What does it cost to align the spins of Nd⁵¹⁺?

Nd⁵¹⁺ (fluorine-like neodymium) has 9 electrons and a fixed nucleus, with H = Σᵢ(−½∇ᵢ² − 60/rᵢ) + W (continuum, nonrelativistic, atomic units), where W sums 1/rᵢⱼ over 36 pairs. Bound the lowest energy E(S) at total spin S = 1/2, 3/2, 5/2, 7/2 and 9/2, and compare it with the ground state's, E₀.

Bounds, including those on the percentage cost of full polarization, are rounded outwards (lower ones down, upper ones up). Gaps and percentages come from the printed numbers.

The Hartree–Fock determinant 1s² 2s² 2p⁵ ²P° gives E₀ ≤ −6333.1. A multiplet of spin S or more has a component with 9/2 + S electrons up and 9/2 − S down, which fill levels separately. Without W, shell n holds n² of each at −1800/n²:

S | up, by shell | down, by shell | Σ 1/(2n²) | E(S) ≥
1/2 | 1 + 4 | 1 + 3 | 15/8 | −6750.0
3/2 | 1 + 4 + 1 | 1 + 2 | 65/36 | −6500.0
5/2 | 1 + 4 + 2 | 1 + 1 | 125/72 | −6250.0
7/2 | 1 + 4 + 3 | 1 | 5/3 | −6000.0
9/2 | 1 + 4 + 4 | 0 | 11/9 | −4400.0

This already excludes S ≥ 5/2 for the ground state. Smearing the 9 electrons to Gaussians of width s lowers their repulsion, and their difference from a screening charge (charges q shaped like exp(−r²/a²)) has a positive Coulomb energy. Dropping that square gives Onsager's inequality W ≥ Σᵢu(rᵢ) − D, with u(r) = maxₛ[Σq erf(r/√(a² + s²))/r − 1/(√(2π)s)] and D = ΣΣqq′/√(π(a² + a′²)). That leaves independent electrons, whose lowest levels we add up. In −½∇² − 60/r + u with no condition on the spin, (q, a) = (1.49, 0.024), (3.22, 0.061), (4.25, 0.11) gives D ≤ 439.05 and, per electron, the lower bounds 1s² −1680.18, 2s² −378.38, 2p⁵ −370.24, so E₀ ≥ −5968.32 − 439.05 ≥ −6407.4.

Refitting the screening for each S, and taking a determinant of that spin, brackets each excitation energy:

S | determinant | E(S) ≤ | E(S) ≥ | E(S) − E₀
1/2 | 1s² 2s² 2p⁵ | −6333.1 | −6407.4 | 0 to 74.3
3/2 | 1s² 2s² 2p⁴ 3s | −6128.2 | −6196.1 | 137.0 to 279.2
5/2 | 1s² 2s² 2p³ 3s 3p | −5917.9 | −5978.9 | 354.2 to 489.5
7/2 | 1s² 2s 2p³ 3s 3p² | −5698.6 | −5752.4 | 580.7 to 708.8
9/2 | 1s 2s 2p³ 3s 3p³ | −4170.9 | −4203.4 | 2129.7 to 2236.5

Here are the certificates for four of these rows. For S = 1/2, (q, a) = (1.5, 0.024), (3.22, 0.061), (4.25, 0.11) and D ≤ 440.52 (the unrounded sum of self-energies near 37.4, 67.8, 65.5 and cross terms near 83.1, 63.9, 123). For S = 3/2, (q, a) = (1.78, 0.026), (4.59, 0.075), (2.57, 0.17) and D ≤ 393.98 (the unrounded sum of self-energies near 48.6, 112, 15.5 and cross terms near 116, 30.0, 71.6). For S = 7/2, (q, a) = (1.73, 0.026), (3.49, 0.073), (3.73, 0.21) and D ≤ 327.32 (the unrounded sum of self-energies near 45.9, 66.6, 26.4 and cross terms near 87.9, 34.4, 66.1). For S = 9/2, (q, a) = (1.22, 0.035), (3.33, 0.082), (4.41, 0.22) and D ≤ 255.43 (the unrounded sum of self-energies near 17.0, 53.9, 35.3 and cross terms near 51.4, 27.3, 70.6). Lower bounds on the filled levels:

subshell | S = 1/2 | S = 3/2 | S = 7/2 | S = 9/2
1s | 1↑ 1↓ −1679.88 | 1↑ 1↓ −1687.89 | 1↑ 1↓ −1700.34 | 1↑ −1722.46
2s | 1↑ 1↓ −378.27 | 1↑ 1↓ −382.36 | 1↑ −389.00 | 1↑ −395.45
2p | 3↑ 2↓ −370.11 | 3↑ 1↓ −374.92 | 3↑ −382.69 | 3↑ −390.87
3s | empty | 1↑ −161.91 | 1↑ −164.03 | 1↑ −165.87
3p | empty | empty | 2↑ −161.65 | 3↑ −163.85

So E(1/2) ≥ −5966.85 − 440.52 ≥ −6407.4, E(3/2) ≥ −5802.09 − 393.98 ≥ −6196.1, E(7/2) ≥ −5425.08 − 327.32 ≥ −5752.4 and E(9/2) ≥ −3947.94 − 255.43 ≥ −4203.4. As −6196.1 > −6333.1, every ground state of Nd⁵¹⁺ has S = 1/2. Between neighbouring rows the bounds prove E(1/2) < E(3/2), E(3/2) < E(5/2), E(5/2) < E(7/2) and E(7/2) < E(9/2).

Each gap, split by evaluating the steps in the determinant, against its exchange energy X (uncertified):

S | gap | smearing loss | dropped square | the rest | X | gap/X
1/2 | 74.3 | 36.0 | 37.9 | 0.4 | 90.5 | 0.82
3/2 | 67.9 | 33.0 | 34.5 | 0.4 | 85.2 | 0.80
5/2 | 61.0 | 29.5 | 31.1 | 0.4 | 81.6 | 0.75
7/2 | 53.8 | 25.8 | 27.7 | 0.3 | 80.6 | 0.67
9/2 | 32.5 | 13.1 | 19.2 | 0.2 | 67.5 | 0.48

From S = 1/2 to 9/2 the antiparallel pairs, which no Fermi hole keeps apart, go from 20 to 0, and the smearing loss from 40% to 19% of X. Full polarization costs between 33.6% and 35.0% of the total binding energy.